⁴⁶Ca in the f7/2–p3/2–p1/2–f5/2 shell model with a surface delta force, spin 5

⁴⁶Ca is modelled as six neutrons outside an inert ⁴⁰Ca core, in the finite basis of the orbits 0f7/2, 1p3/2, 1p1/2 and 0f5/2 at ε = 0, 2.1, 4 and 6.5 MeV. They interact only through the surface delta force −4πA δ(Ω₁₂), with all radial integrals set to 1 and A = 0.5 MeV. Bound E, the lowest of the 536 levels with spin I = 5.

Bounds are rounded outwards (lower ones down, upper ones up). Gaps come from the printed numbers, and each set of other percentages is rounded to sum to 100%, counting any unlisted rest.

Some diagonal elements of the interaction V, in MeV:
f7/2–f7/2, J = 0, 2, 4, 6: −2.00, −0.48, −0.23, −0.12
f7/2–p3/2, J = 2…5: −1.03, 0, −0.32, 0
f7/2–p1/2, J = 3, 4: 0, −0.44
p3/2–p3/2, J = 0, 2: −1.00, −0.20
p3/2–p1/2, J = 1, 2: 0, −0.40
p1/2–p1/2, J = 0: −0.50
Between J = 0 pairs in f7/2, p3/2, p1/2, f5/2, V ≈ [−2.00, −1.41, −1.00, −1.73; −1.41, −1.00, −0.71, −1.22; −1.00, −0.71, −0.50, −0.87; −1.73, −1.22, −0.87, −1.50].

Average over all determinants of (f7/2)⁶. Pair counts times means of the unrounded V are 15·(−0.286) for f7/2–f7/2. With Σε = 0, this centroid, taken without regard to spin, is −4.29.

H is the sum over 15 pairs of V + (ε₁ + ε₂)/5, whose lowest eigenvalues are at least −4.109 (J = 0), −2.431 (J = 2), −1.109 (J = 4) and −0.217 (J = 6). So E ≥ 15·(−4.109) ≥ −61.64. By Yang's bound one pair state holds at most 6·16/(2·20) = 12/5 pairs, so filling the multiplets gives E ≥ (12/5)·(−4.109) + 12·(−2.431) + (3/5)·(−1.109) ≥ −39.70.

Minimizing ⟨H⟩ over two-body density matrices that obey necessary conditions gives a lower bound. Coupled to good angular momentum, the matrix has 94 entries, with ⟨I²⟩ = 30 (which fixes the spin only on average). D, Q and G require ⟨O†O⟩ ≥ 0 for O = aa, a†a† and a†a, and T1 and T2 require ⟨O†O + OO†⟩ ≥ 0 for a†a†a† and a†a†a, in blocks labelled by the rank of O. Where a row's optimum clearly violates a block not yet imposed, one is named.
conditions | blocks, largest size | E ≥ | gap | violated eigenvalue | time
D | 7, 8 | −31.06 | 542% | G(1): −1.0 | 40 ms
DQ | 14, 8 | −31.06 | 542% | G(1): −1.0 | 50 ms
DG | 15, 13 | −7.17 | 64% | Q(2): −0.013 | 0.1 s
DQG | 22, 13 | −7.17 | 64% | T2(3/2): −0.12 | 0.1 s
+T1 | 31, 28 | −7.10 | 63% | T2(1/2): −0.066 | 0.3 s
+T2 | 41, 89 | −6.56 | 52% | – | 2 s
From above, diagonalization (1,791 states, 0.2 s) gives −3.97. So −6.56 ≤ E ≤ −3.97 MeV, with the lower bound from the +T2 row, whose own certificate isn't printed. Gaps to that upper bound are shares of 5.00 MeV, the depth of V's lowest eigenvalue.

In the trial state, the DQG certificate's squares make up its gap of 3.20 MeV (G 84%, D 12%, Q 4%). Of its 8 G blocks, these matter most. Listed, from unrounded values, are the lowest eigenvalue at the DQ optimum, the MeV lost if the block is dropped, its squares' value in the trial state, and the main transitions in its leading square.
block | eigenvalue | loss | value | transitions
(3) | −1.04 | 3.0 | 1.14 | 22% p1/2→f7/2, 21% f5/2→f7/2, 15% f7/2→f7/2
(1) | −1.04 | 1.7 | 0.60 | 66% f5/2→f7/2, 11% p1/2→p3/2, 9% f5/2→p3/2
(2) | −0.98 | 0.27 | 0.31 | 31% f5/2→f7/2, 29% f5/2→p3/2, 10% f5/2→p1/2
(5) | −0.62 | 0.26 | 0.54 | 39% f5/2→f7/2, 29% p3/2→f7/2, 25% f7/2→f7/2
(4) | −0.62 | 0.041 | 0.11 | 49% f5/2→f7/2, 31% f5/2→p3/2, 12% p1/2→f7/2

The orbits' occupations (uncertified), and the number of pairs in the fullest J = 0 state:
optimum | f7/2 | p3/2 | p1/2 | f5/2 | pairs
DQ | 3.34 | 1.04 | 0.47 | 1.16 | 7.91
DQG | 5.25 | 0.52 | 0.09 | 0.14 | 1.43
+T1 | 5.21 | 0.56 | 0.09 | 0.14 | 1.37
+T2 | 5.45 | 0.38 | 0.07 | 0.09 | 1.07
diagonalization | 4.75 | 1.11 | 0.06 | 0.08 | 0.90

The lowest level of each of these spins, with the same H, has these two lower bounds and upper bound:
I | DQG | +T2 | E ≤
0 | −8.11 | −7.90 | −7.87
1 | −8.06 | −7.88 | −3.44
2 | −7.94 | −7.72 | −6.11
3 | −7.76 | −7.45 | −4.34
4 | −7.50 | −7.07 | −5.45
5 | −7.17 | −6.56 | −3.97
6 | −6.71 | −5.89 | −5.18
These figures can't order I = 1 against I = 0. Above the I = 0 level, I = 2 lies at 0.15 to 1.79, I = 4 lies at 0.80 to 2.45 and I = 6 lies at 1.98 to 2.72 MeV, and I = 3 and 5 lie above it too. A mixture of the I = 0 and 6 trial states has the same ⟨I²⟩ as I = 5 and an energy of at most −5.94, so no further positivity condition could lift that spin's bound above that energy.